Anharmonic zero-point energy of FBeI

In dimensionless normal coordinates q ∈ ℝ⁴, without rotational and Coriolis terms, model FBeI by H = Σωᵢ(pᵢ² + qᵢ²)/2 + V₃ + V₄ + 0.8Σqᵢ⁶, with pᵢ = −i∂ᵢ. In cm⁻¹, ω₁ = 1333 (Be–F stretch), ω₂ = 357 (Be–I stretch), ω₃ = 259 (bend) and ω₄ = 259 (bend), and

V₃ = −64q₁³ − 67q₁²q₂ + 17q₁q₂² + 110(q₁q₃² + q₁q₄²) − 11q₂³ + 39(q₂q₃² + q₂q₄²),
V₄ = 6.1q₁⁴ + 3.8q₁²q₂² − 31(q₁²q₃² + q₁²q₄²) − 9.3(q₁q₂q₃² + q₁q₂q₄²) + 0.56q₂⁴ − 3(q₂²q₃² + q₂²q₄²) + 7(q₃⁴ + q₄⁴) + 14q₃²q₄².

These are the leading terms, rounded, of a fit to B3LYP/def2-TZVPP gradients, and the sextic wall is added by hand. Bound the lowest eigenvalue E. All claims are about this model, not about experiment.

Bounds, including any figure marked "at least", are rounded outwards (lower ones down, upper ones up), and the threshold for t is rounded up. Widths and percentages come from the printed numbers.

The wall is needed. Without it, the potential along q = t(−1, 0, 1, 0) is 796t² − 46t³ − 17.9t⁴, negative beyond t = 5.51, so a wave packet moved out there has arbitrarily low energy.

The harmonic ground state has energy 1104, plus ¾(6.1 + 0.56 + 14) + ¼(3.8 − 62 − 6 + 14) = 2.945 from V₄ and 6 from the wall. So E ≤ 1112.945. At second order, V₃'s mean slopes lower this by 22.5²/2666 + 11²/714 = 0.359, and its three-quantum states by 5.397 (1.634 from q₁q₃²). The result, 1107.189, is no bound.

For polynomials Wᵢ(q), ‖(∂ᵢ + Wᵢ)ψ‖² ≥ 0 says that pᵢ² ≥ ∂ᵢWᵢ − Wᵢ². So E ≥ L if the potential plus Σωᵢ(∂ᵢWᵢ − Wᵢ²)/2 − L is a sum of squares. A semidefinite program finds W and Gram matrices of sizes 16, 8, 8 and 3, which are then made exact and checked. The slack is the distance from L to the best upper bound, 1106.57, relative to the 6.38 by which the harmonic state lies above that.

terms in Wᵢ | coefficients | L | slack | time
linear | 8 | 703.9 | 6310% | 100 ms
linear, and qᵢ², qᵢ³ | 14 | 912.2 | 3050% | 100 ms
any quadratic (without qᵢ³) | 22 | 1004.5 | 1600% | 100 ms
cubic in qᵢ and one other mode | 42 | 1101.3 | 83% | 200 ms
any cubic | 48 | 1103.9 | 42% | 200 ms

Ritz's method gives E ≤ 1111.90 with up to 2 quanta (15 states), 1106.67 with up to 4 quanta (70 states), 1106.60 with up to 6 quanta (210 states) and 1106.57 with up to 14 quanta (3060 states).

The last certificate's largest terms are

W₁ ≈ 0.998q₁ + 0.054q₃² + 0.054q₄² − 0.048q₁² − 0.044q₁q₂
W₂ ≈ 1.01q₂ − 0.045 + 0.041q₃² + 0.041q₄² − 0.029q₂²
W₃ ≈ q₃ + 0.147q₁q₃ + 0.093q₂q₃ − 0.035q₁²q₃ + 0.026q₃³
W₄ ≈ q₄ + 0.147q₁q₄ + 0.093q₂q₄ − 0.035q₁²q₄ + 0.026q₄³

To first order, 110q₁q₃² calls for 2·110/1851 = 0.12 as the coefficient of q₁q₃ in W₃; the optimum has 0.15. The dual program is a relaxation: it minimizes the energy over moments of q that obey just these inequalities. The next table gives the fall in L when one Wᵢ alone is kept linear, and uncertified moments for linear W / cubic W / the best Ritz state.

mode | loss | ⟨q⟩ | ⟨q²⟩ | ⟨q⁴⟩
1 (1333) | 160 | −0.166 / −0.017 / −0.017 | 0.849 / 0.511 / 0.508 | 8.27 / 0.79 / 0.77
2 (357) | 5.5 | −0.174 / 0.029 / 0.029 | 0.775 / 0.500 / 0.495 | 3.41 / 0.75 / 0.73
3 (259) | 2.4 | 0 | 0.926 / 0.494 / 0.487 | 11.66 / 0.75 / 0.70
4 (259) | 2.4 | 0 | 0.926 / 0.494 / 0.487 | 11.66 / 0.75 / 0.70

Of the first row's slack, the second row (one-mode terms) removes 52%, and the fourth (those and pairs of modes) 98.7%. For this model of FBeI, 1103.9 ≤ E ≤ 1106.57, a width of 0.24% of E. The harmonic value 1104 is not excluded, and the second-order one is too high by at least 0.61. With the wall raised from 0.8, the same methods give [1110.9, 1116.9] (width 6.0) at 2.4 and [1131, 1146] (width 15) at 8.

Gaps and ratios use the printed bounds unless stated. Intermediate decimals and uncertified values are each rounded from full precision. The final lower bound is the row 'any cubic', and needs its whole certificate, not just the terms printed.